Anisotropic Rabi model with a Kerr term: bounds on ⟨a†²a²⟩

A doublet (σz = ±1, σ₊ = σ₋† = |↑⟩⟨↓|) couples to an untruncated oscillator a. In units of a's quantum,
H = a†a + 2.5σz + 0.2a†²a² + 0.4(aσ₊ + a†σ₋) + (a†σ₊ + aσ₋).
Enclose ⟨a†²a²⟩ in the lowest of the states that H connects to |0,↓⟩ (no quanta).

Bounds are rounded outwards (lower ones down, upper ones up), and pivots are rounded down. Widths come from the printed numbers.

aσ₊ annihilates |0,↓⟩, and a†σ₊ and a†σ₋ alternately generate |0,↓⟩, |1,↑⟩, |2,↓⟩, |3,↑⟩, |4,↓⟩, …. In this chain d(n) = ⟨n|H|n⟩ and β(n) = ⟨n−1|H|n⟩², counting sites from 0.
|2j,↓⟩: d(2j) = 2j − 2.5 + 0.2(2j)(2j−1) = 0.8j² + 1.6j − 2.5, β(2j) = 0.16(2j).
|2j+1,↑⟩: d(2j+1) = (2j+1) + 2.5 + 0.2(2j+1)(2j) = 0.8j² + 2.4j + 3.5, β(2j+1) = 2j+1.
Thus d = −2.5, 3.5, −0.1, 6.7, 3.9, 11.5, 9.5, 17.9, … and β = 0, 1, 0.32, 3, 0.64, 5, 0.96, 7, ….

The lowest state is a trial state for H + εa†²a², whose lowest level therefore obeys E(ε) ≤ E(0) + ε⟨a†²a²⟩. So E(0) is needed from above, and E(±ε) from below. The state ψ = (200, −33, 8, −2) has Σψ² = 41157 and Σdψ² = −100000 + 3811.5 − 6.4 + 26.8 = −96168.1, and the links subtract 2(6600√1 + 264√0.32 + 16√3) ≥ 13554.1, so ⟨H⟩ ≤ (−96168.1 − 13554.1)/41157 ≤ −2.6659. Its own value of a†²a², (128 + 24)/41157 ≈ 0.00369, is no bound.

For ε = 0.05, d(2j) = j² + 1.5j − 2.5 and d(2j+1) = j² + 2.5j + 3.5. For any weight q > 0, a link can lower the energy by at most qψ(n)² + (β/q)ψ(n−1)², by a completed square. So H ≥ diag R, with R(n) = d(n) − q(n) − β(n+1)/q(n+1) and q(0) = 0. The weights q(2j) = 2j and q(2j+1) = 2.5(2j+1) give
R(2j) = j² + 1.5j − 2.5 − 2j − 0.4 = j² − 0.5j − 2.9,
R(2j+1) = j² + 2.5j + 3.5 − 2.5(2j+1) − 0.16 = j² − 2.5j + 0.84.
Beyond site 3, R(n) ≥ R(5) = −0.16 ≥ x = −2.666, so there the pivots of H − x, eliminated inwards by p(n) = d(n) − x − β(n+1)/p(n+1), are at least q(n). From q(4) = 4, rounding down:
p(3): 9.666 − 0.64/4 → 9.506
p(2): 2.666 − 3/9.506 → 2.3504
p(1): 6.166 − 0.32/2.3504 → 6.0298
p(0): 0.166 − 1/6.0298 → 0.0001
All are positive, so E(0.05) ≥ −2.666.

For ε = −0.05, d(2j) = 0.6j² + 1.7j − 2.5 and d(2j+1) = 0.6j² + 2.3j + 3.5. The same q gives R(2j) = 0.6j² − 0.3j − 2.9 and R(2j+1) = 0.6j² − 2.7j + 0.84. Beyond site 3, R(n) ≥ R(5) = −2.16 ≥ x = −2.6664, and from q(4) = 4:
p(3): 9.0664 − 0.64/4 → 8.9064
p(2): 2.4664 − 3/8.9064 → 2.1295
p(1): 6.1664 − 0.32/2.1295 → 6.0161
p(0): 0.1664 − 1/6.0161 → 0.0001
So E(−0.05) ≥ −2.6664.

Hence ⟨a†²a²⟩ ≥ (−2.666 + 2.6659)/0.05 = −0.002 (which is trivial) and ⟨a†²a²⟩ ≤ (−2.6659 + 2.6664)/0.05 = 0.01. With more digits in the energies, and ⟨a†²a²⟩ ≈ 0.00378 as the scale:
last site kept | ε | lower | upper | width/⟨a†²a²⟩
1 | ±0.1 | −0.1 | 13.0 | 3466
1 | ±0.01 | −0.43 | 0.43 | 228
1 | ±0.001 | −4.21 | 4.21 | 2228
3 | ±0.1 | 0.0 | 13.0 | 3439
3 | ±0.01 | 0.0027 | 0.0048 | 0.56
3 | ±0.001 | −0.006 | 0.014 | 5.3
6 | ±0.1 | 0.0 | 13.0 | 3439
6 | ±0.01 | 0.003738 | 0.003821 | 0.022
6 | ±0.001 | 0.0037745 | 0.0037830 | 0.0022

The curvature −E″(0) ≈ 0.0082 adds about 0.0082|ε| to the width at small ε, while errors in the energies are divided by |ε|. From the row with last site 6 and ε = ±0.001, 0.0037745 ≤ ⟨a†²a²⟩ ≤ 0.0037830.